A Robin wall in a linear potential

(a) A particle on x > 0, with ψ′(0) = −(3/2)ψ(0), has H = −d²/dx² + V with V = x (ħ²/2m = 1). Enclose its lowest energy E₀.
(b) As in (a), with V = 4x.

Bounds are rounded outwards (lower ones down, upper ones up). Gaps and percentages come from the rounded numbers as printed.

(a) The energy is ∫(ψ′² + Vψ²) − (3/2)ψ(0)². Completing the square with any W gives ∫((ψ′ + Wψ)² + Uψ²), with U = V + W′ − W², plus a boundary term. The boundary term is (W(0) − 3/2)ψ(0)², so W(0) = 3/2 gives E₀ ≥ inf U.

For W = 3/2, U = x − 9/4, and
  U + 9/4 = x ≥ 0
so E₀ ≥ −9/4 = −2.25.

With W = 3/2 + ax/(x + 2), inf U is largest near a = 0.643. For W = 3/2 + 2x/(3(x + 2)), U = x + 4/(3(x + 2)²) − (13x + 18)²/(36(x + 2)²), and
  (x + 2)²(U + 124/63) = x³ + 107x²/84 − 71x/63 + 13/63 = (x − 1/3)²(x + 13/7) + x²/12 ≥ 0
so E₀ ≥ −124/63 > −1.96826.

With W = 3/2 + ax/(x + 5), inf U is largest near a = 1.58. For W = 3/2 + 8x/(5(x + 5)), U = x + 8/(x + 5)² − (31x + 75)²/(100(x + 5)²), and
  (x + 5)²(U + 973/500) = x³ + 292x²/125 − 51x/25 + 2/5 = (x − 1/3)²(x + 8/3) + (42/125)(x − 5/9)² ≥ 0
so E₀ ≥ −973/500 = −1.946.

Upper bound. In this form of the energy a trial state needs no condition at 0. Take ψ = (1 + 2x/3)φ with φ = e^(−13x/6), so that ψ′/φ = −13x/9 − 3/2. Averaging over the normalized φ², ⟨xⁿ⁺¹⟩/⟨xⁿ⟩ = 3(n + 1)/13, so ⟨x⟩ = 3/13, ⟨x²⟩ = 18/169 and ⟨x³⟩ = 162/2197. Then
  norm = ⟨4x²/9 + 4x/3 + 1⟩ = 8/169 + 4/13 + 1 = 229/169
  kinetic = ⟨169x²/81 + 13x/3 + 9/4⟩ = 2/9 + 1 + 9/4 = 125/36
  potential = ⟨4x³/9 + 4x²/3 + x⟩ = 72/2197 + 24/169 + 3/13 = 891/2197
Also ψ(0)²/∫φ² = 13/3, so E₀ ≤ (125/36 + 891/2197 − 13/2)/(229/169) < −1.93517.

So −1.94600 ≤ E₀ ≤ −1.93517, a gap of 3.4% of the height above the sum of min V and the bare contact level (0.314). Numerically (uncertified) E₀ ≈ −1.935515. On the same scale the lower bounds −2.25000, −1.96826 and −1.94600 miss it by 100%, 10% and 3.3%, and the upper by 0.11%.

(b) The boundary term is (W(0) − 3/2)ψ(0)², so W(0) = 3/2 gives E₀ ≥ inf U.

For W = 3/2, U = 4x − 9/4, and
  U + 9/4 = 4x ≥ 0
so E₀ ≥ −9/4 = −2.25.

With W = 3/2 + ax/(x + 2), inf U is largest near a = 2.30. For W = 3/2 + 9x/(4(x + 2)), U = 4x + 9/(2(x + 2)²) − 9(5x + 4)²/(16(x + 2)²), and
  (x + 2)²(U + 473/400) = 4x³ + 78x²/25 − 177x/100 + 23/100 = (x − 1/4)²(4x + 7/2) + (81/50)(x − 1/12)² ≥ 0
so E₀ ≥ −473/400 = −1.1825.

With W = 3/2 + ax/(x + 5), inf U is largest near a = 5.58. For W = 3/2 + 223x/(40(x + 5)), U = 4x + 223/(8(x + 5)²) − (283x + 300)²/(1600(x + 5)²), and
  (x + 5)²(U + 227/200) = 4x³ − 14273x²/1600 + 209x/40 = 4x(x − 9/8)² + 127x²/1600 + 13x/80 ≥ 0
so E₀ ≥ −227/200 = −1.135.

Upper bound. Take ψ = (1 + 4x/3)φ with φ = e^(−17x/6), so that ψ′/φ = −34x/9 − 3/2. Averaging over the normalized φ², ⟨xⁿ⁺¹⟩/⟨xⁿ⟩ = 3(n + 1)/17, so ⟨x⟩ = 3/17, ⟨x²⟩ = 18/289 and ⟨x³⟩ = 162/4913. Then
  norm = ⟨16x²/9 + 8x/3 + 1⟩ = 32/289 + 8/17 + 1 = 457/289
  kinetic = ⟨1156x²/81 + 34x/3 + 9/4⟩ = 8/9 + 2 + 9/4 = 185/36
  potential = ⟨64x³/9 + 32x²/3 + 4x⟩ = 1152/4913 + 192/289 + 12/17 = 7884/4913
Also ψ(0)²/∫φ² = 17/3, so E₀ ≤ (185/36 + 7884/4913 − 17/2)/(457/289) < −1.1107.

So −1.1350 ≤ E₀ ≤ −1.1107, a gap of 2.1% of the height above the sum of min V and the bare contact level (1.14). Numerically (uncertified) E₀ ≈ −1.11440. On the same scale the lower bounds −2.2500, −1.1825 and −1.1350 miss it by 100%, 6.0% and 1.8%, and the upper by 0.32%.